How low can the lattice energy of rigid-ion BaMgF₄ be, over all crystal structures?

Ions are modelled as classical hard spheres with central point charges: Ba²⁺ of radius 1.4 Å, Mg²⁺ of radius 0.7 Å and F⁻ of radius 1.35 Å. Two ions that don't overlap have the energy Z_i Z_j/r, with r in Å, so the unit is e²/(4πε₀ Å), about 14.4 eV. The radii only define a model, which needn't reproduce a real compound. Bound E₀, the infimum of the Ewald energy per formula unit over all periodic arrangements with the composition BaMgF₄, at any density and with any cell.

Bounds are rounded outwards (lower ones down, upper ones up), and the separate crystals' energies up. Gaps come from the printed bounds, as does the final percentage saved, which is rounded up.

Onsager spreads each charge over its ion's surface. By Newton's theorem no pair energy changes, and the total with the self-energies Z²/(2R) is a nonnegative field energy. So E₀ ≥ −(4/1.4 + 4/0.7 + 4/1.35)/2 ≈ −(2.8571 + 5.7143 + 2.963)/2 ≥ −5.77. Shells of like sign may overlap, since that only lowers their repulsion. So the cations' shells can grow by δ if the anions' shrink by δ. The best δ solves 4/(1.4 + δ)² + 4/(0.7 + δ)² = 4/(1.35 − δ)², and δ = 0.41 gives E₀ ≥ −(4/1.81 + 4/1.11 + 4/0.94)/2 ≈ −(2.2099 + 3.6036 + 4.2553)/2 ≥ −5.035.

The contact distances are Ba–Ba 2.8, Ba–Mg 2.1, Ba–F 2.75, Mg–Mg 1.4, Mg–F 2.05, F–F 2.7, and the radius ratios are 1.04 and 0.52. Each structure type (or its antitype) below has its free parameters tuned within a range and is shrunk until ions touch. Only the nearest shells are listed.
type | F around Ba | F around Mg | touching, to 0.5% | volume (Å³) | E, at most
zircon (c/a = 0.95) | 8 at 2.75, 8 at 5.14 | 4 at 2.05, 8 at 4.34 | Ba–F, Mg–F | 131 | −3.980
TlAlF₄ (c/a = 1.66) | 8 at 3.20, 8 at 3.98 | 6 at 2.05, 16 at 4.59 | Mg–F, F–F | 115 | −3.883
The first is I4₁/amd (origin choice 1) with a = 8.185 and c/a = 0.954, Ba at (0, 0, 0), Mg at (0, 0, 1/2), F at (0, 0.168, 0.305). Separate crystals, BaF₂ (fluorite type, −1.832) + MgF₂ (rutile type, −2.337), give −4.169, which is lower.
The zircon type lies 1.055 above the better smearing bound. No shells overlap in it, so all of that is field energy.

More generally, replace each pair energy by a smooth h_ij(r) that is no larger beyond contact. If the matrix of Fourier transforms ĥ_ij(k) is positive semidefinite, the sum of h over all pairs and self-pairs is a sum of squares over k, so E₀ ≥ −[h_BaBa(0) + h_MgMg(0) + 4h_FF(0)]/2. A semidefinite program takes h_ij as a Gaussian-smoothed pair energy plus a polynomial in r² times a Gaussian, and interval arithmetic verifies it. Its dual is the relaxed optimum, a set of neighbour shells (uncertified, and counted only above 0.02 neighbours) that no crystal need have. Gaps are relative to the best lattice energy found.
method | F touching Ba | F touching Mg | h_BaBa(0), h_MgMg(0), h_FF(0) | lower bound | gap | seconds (per Gaussian width)
ionic radii | – | – | 2.857, 5.714, 0.741 | −5.77 | 38% | –
shifted radii | – | – | 2.210, 3.604, 1.064 | −5.035 | 21% | –
degree 3 | 8.32 | 12 | 1.998, 2.951, 1.058 | −4.591 | 10% | 1.4
degree 7 | 8.12 | 10.5 | 1.871, 2.798, 1.063 | −4.461 | 7.0% | 2.1
degree 15 | 8.35 | 10.1 | 1.8588, 2.7856, 1.0595 | −4.442 | 6.5% | 3.7
degree 23 | 8.34 | 10.1 | 1.858, 2.784, 1.060 | −4.441 | 6.5% | 5.6
So −4.441 ≤ E₀ ≤ −4.169.

nearest shells | relaxed optimum | zircon type
Ba around Ba | 1.01 at 4.54, 13.2 at 6.64 | 4 at 4.53, 8 at 6.98
Mg around Ba | 8.44 at 3.81, 7 at 5.89 | 2 at 3.90, 4 at 4.53
F around Ba | 8.34 at 2.75, 8.43 at 4.34 | 8 at 2.75, 8 at 5.14
Mg around Mg | 7.88 at 3.08, 14.4 at 5.09 | 4 at 4.53, 8 at 6.98
F around Mg | 10.1 at 2.05, 11.5 at 3.55 | 4 at 2.05, 8 at 4.34
F around F | 10.8 at 2.70, 13.7 at 4.16 | 1 at 2.75, 1 at 3.12
Without the hard cores between like charges, the bound falls to −4.514, and the optimum has F–F pairs at 2.49.

So forming BaMgF₄ from the separate crystals above can save at most 6.6% of their lattice energy.